9 repelling beads joined by 12 springs

Classical beads a to i move in three dimensions. Each of the springs ab, ac, ai, bc, bd, bf, de, ef, fg, fh, gh, gi has the energy r²/2, and each of the 36 pairs of beads adds 1/r, r being their distance. Springs can cross. Enclose the lowest energy E₀.

Bounds are rounded outwards (lower ones down, upper ones up), the best c down, and energies in other dimensions up. Gaps come from the printed bounds.

For any w > 0, 1/r ≥ m(w) − wr²/2 with m = (3/2)w^(1/3), and equality at w = 1/r³. Giving each pair a weight w leaves Σ m(w) plus a quadratic form in the positions, with the matrix Ω = L − L(w), where L is the springs' graph Laplacian and L(w) that of the weights. So Ω ⪰ 0 proves E₀ ≥ Σ m(w).

Equal weights. The degrees are 3, 4, 2, 2, 2, 4, 3, 2, 2, and det(λ − L) = λ(λ⁴ − 11λ³ + 41λ² − 59λ + 27)(λ⁴ − 13λ³ + 57λ² − 97λ + 49). Its lowest nonzero root, 0.8606, must cover the eigenvalue 9w of L(w), so w = 0.09562 (rounded down) and E₀ ≥ 24.69.

Paths. There are 12, 15, 9 pairs at graph distances D = 1, 2, 3. Try w = c/D³. By Cauchy–Schwarz a pair's r² is at most D times the sum of r² along a shortest path, so it loads each spring there by c/D², shared equally among such paths. The loads, divided by c, are
bf: 1 + 5/4 + 4/9 = 2.6944
bd ef: 1 + 3/4 + 3/9 = 2.0833
ab fg: 1 + 3/4 + (5/2)/9 = 2.0278
ai gi: 1 + 3/4 + 2/9 = 1.9722
bc fh: 1 + 2/4 + (5/2)/9 = 1.7778
de: 1 + 1/4 + 2/9 = 1.4722
ac gh: 1 + 1/4 + (1/2)/9 = 1.3056
Loads up to 1 keep Ω ⪰ 0, so c ≈ 0.3711. The unrounded c gives m ≈ 1.0780, 0.5390, 0.3593 and E₀ ≥ 24.25. Testing Ω directly allows c = 0.5659, for 27.91.

Free weights. E is convex in the Gram matrix of the beads, so its minimum in 8 dimensions is easy to find, and its unrounded distances give the best w, here rounded down.
pairs | D | r | w | m
ab fg | 1 | 1.278 | 0.478 | 1.1728
ac gh | 1 | 1.071 | 0.814 | 1.4006
ai gi | 1 | 1.298 | 0.457 | 1.1554
bc fh | 1 | 1.226 | 0.543 | 1.2237
bd ef | 1 | 1.326 | 0.428 | 1.1304
bf | 1 | 1.543 | 0.272 | 0.9719
de | 1 | 1.127 | 0.697 | 1.3300
ad eg | 2 | 2.603 | 0.0566 | 0.5759
af bg | 2 | 2.219 | 0.0915 | 0.6759
ag | 2 | 2.130 | 0.103 | 0.7031
be df | 2 | 1.871 | 0.152 | 0.8005
bh cf | 2 | 2.698 | 0.0509 | 0.5559
bi fi | 2 | 2.131 | 0.103 | 0.7031
cd eh | 2 | 2.266 | 0.0859 | 0.6618
ci hi | 2 | 2.365 | 0.0755 | 0.6340
ae dg | 3 | 3.029 | 0.0359 | 0.4948
ah cg | 3 | 3.020 | 0.0363 | 0.4967
ce dh | 3 | 3.058 | 0.0349 | 0.4902
ch | 3 | 3.743 | 0.019 | 0.4003
di ei | 3 | 3.344 | 0.0267 | 0.4483
Ω has the diagonal 0.928, 1.882, 0.341, 0.483, 0.483, 1.882, 0.928, 0.341, 0.676, and exact elimination finds only the positive pivots 0.928, 1.59, 0.105, 0.212, 0.249, 0.01, 0.555, 0.002. So E₀ ≥ 28.645. Weights of 14 digits (<0.01 s) give 28.659359, and with the best of 150 descents in 3D,
28.659359 ≤ E₀ ≤ 28.659360.

Relative to the upper bound, the gap is 14% with equal weights, 15% with paths, 2.6% with the best c and under 0.0001% with free weights. The relaxed optimum spans 2 dimensions (numerically), with Σx² = 11.1, 10.1 along its principal axes. In a ground state the form ½ Σ Ω_ij x_i·x_j of the 14-digit weights can't exceed their gap, 1×10⁻⁶. Past its lowest 3, the eigenvalues of that Ω exceed 0.18, so the squared distances from a plane sum to at most 2×10⁻⁵. In 1D the best found is 37.541.